H in a harmonic well and in an electric field of 10: a lower bound from the local energy, built term by term

An electron moves at distance r from a nucleus of charge 1 fixed at the origin. A harmonic trap centred on the origin has frequency 3 along z and 0 across. An electric field of 10 is parallel to z. E is the ground-state energy. In atomic units
  H = −∇²/2 + V, with V = −1/r + 10z + 9z²/2.
A large variational calculation gives E ≈ −4.486456 (computed). The task is to prove a lower bound without a basis set.

The configurations are |z| ≤ r. The lowest state is unique and has no nodes, so it is a function of r and z. With Δ = ∇²,
  |∇r|² = 1, |∇z|² = 1, ∇r·∇z = z/r, Δr = 2/r, Δz = 0.

The local energy of φ = exp(−S) is
  W = Hφ/φ = V + ΔS/2 − |∇S|²/2.
For any state ψ of this form, integration by parts gives ⟨ψ|H − W|ψ⟩ = ∫|∇ψ − ψ∇φ/φ|²/2 ≥ 0, so E ≥ inf W (Barta's inequality). Here S must be finite inside the region. It may have cusps, but no kink across a surface, which would add a delta function to W. W is concave in the coefficients of S, so optimizing them is a convex problem with one constraint for each configuration, and only a few constraints are active. Adding a multiple of f to S changes W at the rate Δf/2 − ∇S·∇f. It can raise the best bound by at most its coefficient times the sum of these rates, weighted by the active constraints' Lagrange multipliers. Limits are for ε → 0⁺. Where W diverges, the constraint is that its leading coefficient is not negative, and the rates are those of that coefficient. The rates use the printed coefficients. Multipliers and optimized values are only computed. The multipliers add up to 1, apart from those where W diverges, and negligible ones are left out. “Proved” means that W ≥ the bound, with its denominators cleared, was verified rigorously for all configurations by Bernstein subdivision. Proved bounds are rounded down, and the gaps and their percentages come from the bounds and E as printed.

Start with S = αr + βz, for which
  W = (α − 1)/r − α²/2 − β²/2 − αβz/r + 10z + 9z²/2.
With β = 0 and α = 1, E ≥ −6.06 is proved, which leaves a gap of 1.6 to the computed E.
At the optimum, the active constraints are:
  (1) r = 1/ε + 1.1, z = −1.1 (far away, at 90° to +z): W → −0.5α² − 0.5β² − 5.555, multiplier 1
  (2) r = ε, z = 0 (at the origin, at 90° to +z): εW → α − 1, multiplier 1
Constraint (1) lies on r = 1/ε + ℓ, z = −ℓ for some ℓ, where
  W → −α²/2 − β²/2 − 10ℓ + 9ℓ²/2.

Each new term comes from a scan of simple ones, with constants sized from the variational wave function. Every candidate in turn is added, with all the coefficients roughly optimized, and one is picked by how much of the gap it closes, with a penalty for a long Δf. The other candidates shown are sampled afterwards, favouring those that gain, but leaving out any that beat it or nearly tie. Pairs of the candidates shown are tried too, though some may be skipped. A pair is kept only if it looks clearly better than those tried that include the term picked and have no tiny coefficient. The search also tries dropping a term that it added earlier, or changing any constant in it. These tries are reported only when they are adopted.

Round 1. About 55 candidates are tried for a term γf, including these:
  f = z², Δf = 2.
  f = r²/(0.5 + r), Δf = 6/(0.5 + r) − 6r/(0.5 + r)² + 2r²/(0.5 + r)³.
  f = ln(1 + r + z), Δf = 2/(r(1 + r + z)²).
  f = ln(0.3 + r + z), Δf = 60/(r(3 + 10r + 10z)²).
With all the coefficients optimized again:
  f | rates at (1), (2) | weighted sum | best γ | bound
  z² | 1, 0 | 1 | 1.1 | −5.07
  r²/(0.5 + r) | −1, 0 | −1 | −0.29 | −5.88
  ln(1 + r + z) | 0, 1 | 1 | 0.34 | −5.93
  ln(0.3 + r + z) | 0, 3.3 | 3.3 | 0.085 | −5.90
Keep z², so that S = αr + βz + γz².
With γ = 1.05, β = 2.58 and α = 1.01, E ≥ −5.08 is proved, which leaves a gap of 0.59.
At the optimum, the active constraints are:
  (1) r = 1/ε + 1, z = −1 (far away, at 90° to +z): W → −α²/2 − β²/2 + 2βγ − 2γ² + γ − 11/2, multiplier 0.58
  (2) r = 1.46, z = −1.46 (along −z): multiplier 0.35
  (3) r = 0.06, z = 0.06 (along +z): multiplier 0.07
Constraint (2) lies on r = ℓ, z = −ℓ for some ℓ, where
  W = (α − 1)/ℓ + γ − 10ℓ + 9ℓ²/2 − (α − β + 2γℓ)²/2.

Round 2. About 50 candidates are tried for a term δf, including these:
  f = z/(2 + r²), Δf = 8r²z/(2 + r²)³ − 10z/(2 + r²)².
  f = z/(20 + r²), Δf = 8r²z/(20 + r²)³ − 10z/(20 + r²)².
  f = ln(1 + r − z), Δf = 2/(r(1 + r − z)²).
  f = z²/(0.5 + r), Δf = 2/(0.5 + r) − 6z²/(r(0.5 + r)²) + 2z²/(0.5 + r)³.
  f = 1/(1 + r − z), Δf = −2/(r(1 + r − z)²) + 4/(1 + r − z)³ − 4z/(r(1 + r − z)³).
  f = r², Δf = 6. It makes ε²W → −2δ² at r = 1/ε, z = 0, so δ = 0.
With all the coefficients optimized again:
  f | rates at (1), (2), (3) | weighted sum | best δ | bound
  z/(2 + r²) | 0, 0.24, −1.9 | −0.049 | −0.47 | −5.06
  z/(20 + r²) | 0, 0.068, −0.19 | 0.011 | 5.0 | −5.04
  ln(1 + r − z) | 0, −0.72, 17 | 0.94 | 0.60 | −4.84
  z²/(0.5 + r) | 0, −1.7, 0.48 | −0.56 | −0.29 | −4.96
  1/(1 + r − z) | 0, 0.22, −17 | −1.1 | −0.77 | −4.77
Keep 1/(1 + r − z), so that S = αr + βz + γz² + δ/(1 + r − z).
With δ = −0.8, γ = 1.27, β = 3.26 and α = 0.53, E ≥ −4.78 is proved, which leaves a gap of 0.29.
At the optimum, the active constraints are:
  (1) r = 1.22, z = −1.22 (along −z): multiplier 0.8
  (2) r = 1/ε + 0.7, z = −0.7 (far away, at 90° to +z): W → −0.5α² − 0.5β² + 1.4βγ − 0.98γ² + γ − 4.795, multiplier 0.15
  (3) r = 0.47, z = 0.47 (along +z): multiplier 0.05
Constraint (3) lies on r = ℓ, z = ℓ for some ℓ, where
  W = (α − δ − 1)/ℓ + γ + 10ℓ + 9ℓ²/2 − (α + β + 2γℓ)²/2.

Round 3. About 50 candidates are tried for a term ηf, including these:
  f = ln(10 + r² − z²), Δf = 40/(10 + r² − z²)².
  f = z²/(0.5 + r).
  f = ln(1 + z²), Δf = 2/(1 + z²) − 4z²/(1 + z²)².
One more from the sample is left out, because its weighted sum of rates is unreliable.
With all the coefficients optimized again:
  f | rates at (1), (2), (3) | weighted sum | best η | bound
  ln(10 + r² − z²) | 0.2, 0, 0.2 | 0.17 | 1.8 | −4.537
  z²/(0.5 + r) | −0.82, 0, −3.9 | −0.85 | −0.36 | −4.577
  ln(1 + z²) | −0.57, 1.6, −3.3 | −0.38 | −0.45 | −4.679
Keep ln(10 + r² − z²), so that S = αr + βz + γz² + δ/(1 + r − z) + η ln(10 + r² − z²).
With η = 1.8, δ = −0.93, γ = 1.473, β = 3.36 and α = 0.165, E ≥ −4.538 is proved, which leaves a gap of 0.052.
At the optimum, the active constraints are:
  (1) r = 2.9, z = −1.2 (at 114° to +z): multiplier 0.551
  (2) r = 1.05, z = −1.05 (along −z): multiplier 0.41
  (3) r = 1.4, z = 1.4 (along +z): multiplier 0.03
  (4) r = 0.16, z = −0.16 (along −z): multiplier 0.009

Round 4. About 50 candidates are tried for a term ζf, including these:
  f = z/(2 + r)², Δf = 6z/(2 + r)⁴ − 8z/(r(2 + r)³).
  f = ln(3 + r² − z²), Δf = 12/(3 + r² − z²)².
  f = r²/(5 + r), Δf = 6/(5 + r) − 6r/(5 + r)² + 2r²/(5 + r)³.
  f = ln(1 + r² − z²), Δf = 4/(1 + r² − z²)².
With all the coefficients optimized again:
  f | rates at (1), (2), (3), (4) | weighted sum | best ζ | bound
  z/(2 + r)² | 0.0038, 0.11, −0.19, 0.072 | 0.042 | 1.5 | −4.499
  ln(3 + r² − z²) | −0.33, 0.67, 0.67, 0.67 | 0.12 | 0.17 | −4.526
  r²/(5 + r) | −0.22, 0.39, −2.6, 0.66 | −0.033 | −0.31 | −4.534
  ln(1 + r² − z²) | −0.46, 2, 2, 2 | 0.64 | 0.046 | −4.519
Keep z/(2 + r)², so that S = αr + βz + γz² + δ/(1 + r − z) + η ln(10 + r² − z²) + ζz/(2 + r)².
With ζ = 1.5, η = 1.74, δ = −1.3, γ = 1.4919, β = 3.332 and α = 0.0466, E ≥ −4.4988 is proved, which leaves a gap of 0.012.

In all, S = 0.0466r + 3.332z + 1.4919z² − 1.3/(1 + r − z) + 1.74 ln(10 + r² − z²) + 1.5z/(2 + r)²
gives E ≥ −4.4988. The gap is 0.78% of the first one. Optimized, all the terms give −4.4986, and leaving out one that was added earlier would give:
  without z²: −5.79
  without 1/(1 + r − z): −5.01
  without ln(10 + r² − z²): −4.681